Temple and Schur bounds for Mn₅ as a fan of 3 triangles

Sites 1, 4, 5 are Mn³⁺ (s = 2); sites 2, 3 are Mn⁴⁺ (s = 3/2). H = Σ J Sᵢ·Sⱼ over 7 bonds (model values, cm⁻¹):
J = 20 on 1–5, 2–5, 4–5
J = 16 on 3–5
J = −10 on 1–2, 2–3, 3–4
Bound E(S), the lowest energy of total spin S, and find the ground state's spin.

Bounds are rounded outwards (lower ones down, upper ones up), and the squared elements w and the terms of Schur's sum are rounded up. Errors and differences come from the printed numbers.

With S(…) summing spins, H is H₀ = −10 S₁·S₂ − 10 S₃·S₄ + 20 S(1,2,3,4)·S₅ plus V = −10 S₂·S₃ − 4 S₃·S₅. If S(1,2), S(3,4) and S(1,2,3,4) have spins a, b and c, H₀ has Kambe's levels ε = −5 a(a+1) − 5 b(b+1) − 10 c(c+1) + 10 S(S+1) + 37.5. Piece by piece,
  −10 S₂·S₃ ≥ −10×(3/2)×(3/2) = −22.5
  −4 S₃·S₅ ≥ −4×(3/2)×2 = −12
So V ≥ −22.5 − 12 = −34.5.

By Weyl, a sector's nth level is at least its nth ε − 34.5; ρ is this bound for n = 2. Its first Kambe state has ⟨H⟩ = η ≥ E, where each bond of V adds J × projection factors × the dot product of the groups it joins. V's squared elements w to other states follow from 6j symbols, and only nonzero ones are listed. Temple gives E ≥ η − Σw/(ρ − η) if η < ρ. The Schur complement gives E ≥ L if L < ρ and Σ w/(ε − 34.5 − L) ≤ η − L.

S = 5, 33 multiplets: (a, b, c) = (7/2, 7/2, 7) at ε = −380, (7/2, 7/2, 6) at −240, (5/2, 7/2, 6) at −205, (7/2, 5/2, 6) at −205, …
  η = −380 − 10×(3/7)×(3/7)×(49/4) − 4×(3/14)×(−16) = −5443/14, between −388.78572 and −388.78571, and ρ = −274.5.
  To (7/2, 7/2, 6) at −240: w = 4²×675/1274 < 8.4773
  To (7/2, 5/2, 6) at −205: w = 4²×900/637 < 22.606
  Temple: E ≥ −388.78572 − 31.0833/114.28571 ≥ −389.058.
  Schur: L = −389.011 works, as 8.4773/114.511 + 22.606/149.511 ≤ 0.07404 + 0.1512 = 0.22524 ≤ 0.22528.

S = 4, 45 multiplets: (a, b, c) = (7/2, 7/2, 6) at ε = −340, (5/2, 7/2, 6) at −305, (7/2, 5/2, 6) at −305, (7/2, 7/2, 5) at −220, …
  η = −340 − 10×(3/7)×(3/7)×(21/4) − 4×(3/14)×(−14) = −4727/14, between −337.64286 and −337.64285, and ρ = −339.5.
  To (5/2, 7/2, 6) at −305: w = 10²×54/49 < 110.21
  To (7/2, 5/2, 6) at −305: w = (−9×10 + 7×4)²×2/147 < 52.3
  To (7/2, 7/2, 5) at −220: w = 4²×72/77 < 14.962
  To (7/2, 5/2, 5) at −185: w = 4²×260/231 < 18.009
  Temple fails, as η ≥ ρ.
  Schur: L = −351.489 works, as 110.21/11.989 + 52.3/11.989 + 14.962/96.989 + 18.009/131.989 ≤ 9.1926 + 4.36234 + 0.15427 + 0.13645 = 13.84566 ≤ 13.84614.

Diagonalization certifies −388.964818 ≤ E(5) ≤ −388.964817. Errors from that upper end, relative to η − E ≈ −388.78571 + 388.964817 = 0.179107, with Schur and Ritz keeping the lowest Kambe states exactly:
  Weyl: ≥ −414.5 (14257%)
  Temple: ≥ −389.058 (52%)
  1 state: ≥ −389.011 (26%), ≤ −388.78571 (100%)
  2 states: ≥ −388.985 (11%), ≤ −388.843 (68%)
  4 states: ≥ −388.964861 (0.025%), ≤ −388.96455 (0.15%)
Second-order perturbation theory, −388.78571 − 8.4773/140 − 22.606/175 ≈ −388.975, is too low by 5.7% of η − E.

For other spins Weyl gives E(3) ≥ −334.5 from (7/2, 7/2, 5), E(2) ≥ −294.5 from (7/2, 7/2, 4), E(6) ≥ −294.5 from (7/2, 7/2, 7), and no less for the rest. So S = 5 is lowest, by between −351.489 + 388.964817 = 37.475817 and −337.64285 + 388.964818 = 51.321968 cm⁻¹.